Bound states of a network with four attractive vertices and one lead

The wires are CF, DG, GI of length 1; AB, AC, EJ, FH, HJ, HK of length 2; BD, BE of length 3. A half-infinite lead starts at D. A continuous ψ has the energy ∫ψ′² + Σαψ(vertex)², with α = −3 at A, C and J; α = −2 at H; α = 0 at I and K; α = 2 at B, D, E, F and G. Count the levels λ = −κ² below the continuum, and bound them.

Bounds on λ and κ are rounded outwards (lower ones down, upper ones up), and for the supersolution κ coth κℓ is rounded down and κ/sinh κℓ up. Percentages and factors come from the printed bounds, and are rounded up.

For given vertex values, named after the vertices, the least energy is approached with ψ linear on the wires and nearly constant on the leads:

−2A² + 19B²/6 − 3C²/2 + 10D²/3 + 17E²/6 + 7F²/2 + 4G² − H²/2 + I² − 2J² + K²/2 − AB − AC − 2BD/3 − 2BE/3 − 2CF − 2DG − EJ − FH − 2GI − HJ − HK
= (I − G)² + 3(G − D/3)² + 3(D − B/9)² + (1/2)(K − H)² − 2(A + B/4 + C/4)² + (703/216)(B + 27C/703 − 72E/703)² − (970/703)(C − 9E/970 + 703F/970)² + (4073/1455)(E − 27F/8146 − 1455J/8146)² + (68829/16292)(F − 8146H/68829 − 9J/22943)² − (72902/68829)(H + 17214J/36451)² − (67547/36451)J².

With four negative squares, there are exactly four negative levels.

Cutting every wire at its midpoint lowers all levels, and forcing ψ = 0 at a vertex's neighbours raises the lowest. Either way, each attractive vertex is left at the centre of a star, whose κ solves one equation.

vertex | cut star | pinned star
A, J | κ[2 tanh(κ)] = 3, κ ≤ 1.622 | κ[2 coth(2κ)] = 3, κ ≥ 1.49
C | κ[tanh(κ/2) + tanh(κ)] = 3, κ ≤ 1.803 | κ[coth(κ) + coth(2κ)] = 3, κ ≥ 1.4
H | κ[3 tanh(κ)] = 2, κ ≤ 0.92 | κ[3 coth(2κ)] = 2, κ ≥ 0.517

So −3.26 ≤ λ₁ ≤ −2.22.

For given vertex values, the least energy plus κ²∫ψ² is a quadratic form. Its matrix Q has the diagonal α + κ×(leads) + Σκ coth κℓ and the off-diagonals −κ/sinh κℓ. At κ = 1.56, (κ coth κℓ, κ/sinh κℓ) is (1.704, 0.686) for ℓ = 1; (1.566, 0.139) for ℓ = 2; (1.560, 0.029) for ℓ = 3. Rounded down and applied to (22, 1, 19, 1, 1, 3, 1, 1, 1, 3, 1), Q gives

A: 0.132×22 − 0.139×(1 + 19) = 0.124
B: 6.686×1 − 0.139×22 − 0.029×(1 + 1) = 3.57
C: 0.270×19 − 0.139×22 − 0.686×3 = 0.014
D: 6.824×1 − 0.029×1 − 0.686×1 = 6.109
E: 5.126×1 − 0.029×1 − 0.139×3 = 4.68
F: 5.270×3 − 0.686×19 − 0.139×1 = 2.637
G: 5.408×1 − 0.686×(1 + 1) = 4.036
H: 2.698×1 − 0.139×(3 + 3 + 1) = 1.725
I: 1.704×1 − 0.686×1 = 1.018
J: 0.132×3 − 0.139×(1 + 1) = 0.118
K: 1.566×1 − 0.139×1 = 1.427

Such a positive vector with no negative row (a supersolution) makes Q positive semidefinite, so λ₁ ≥ −2.4336. In general Q has one negative pivot for each level below −κ². Take the pivots from A to K.

At κ = 1.554 they are 0.120, 6.51, 0.095, 6.81, 5.11, 0.271, 5.33, 2.61, 1.61, 0.109, 1.55, and at 1.553 the negative one is F's −0.015, so −2.4150 ≤ λ₁ ≤ −2.4118.
At κ = 1.5 they are 0.015, 5.00, −1.79, 6.66, 5.01, 5.44, 5.24, 2.52, 1.56, 0.0015, 1.45, and at 1.499 the negative ones are C's −2.2 and J's −0.00047, so −2.2500 ≤ λ₂ ≤ −2.2470.
At κ = 1.386 they are −0.206, 6.32, 0.111, 6.34, 4.78, 0.053, 5.06, 1.62, 1.46, −0.231, 1.38, and at 1.385 the negative ones are A's −0.21, F's −0.073 and J's −0.23, so −1.9210 ≤ λ₃ ≤ −1.9182.
At κ = 0.599 they are −1.56, 4.09, −1.07, 4.34, 3.34, 4.67, 4.03, 0.123, 0.896, −2.89, 0.0051, and at 0.598 the negative ones are A's −1.6, C's −1.1, J's −2.9 and K's −0.0032, so −0.3589 ≤ λ₄ ≤ −0.3576.

Against those upper bounds, κ² of the deepest cut stars overstates the binding energies by at most 35%, 18%, 38% and a factor of 2.4, and the supersolution, with κ set just above the numerical ground state's, overstates the first by at most 0.91%.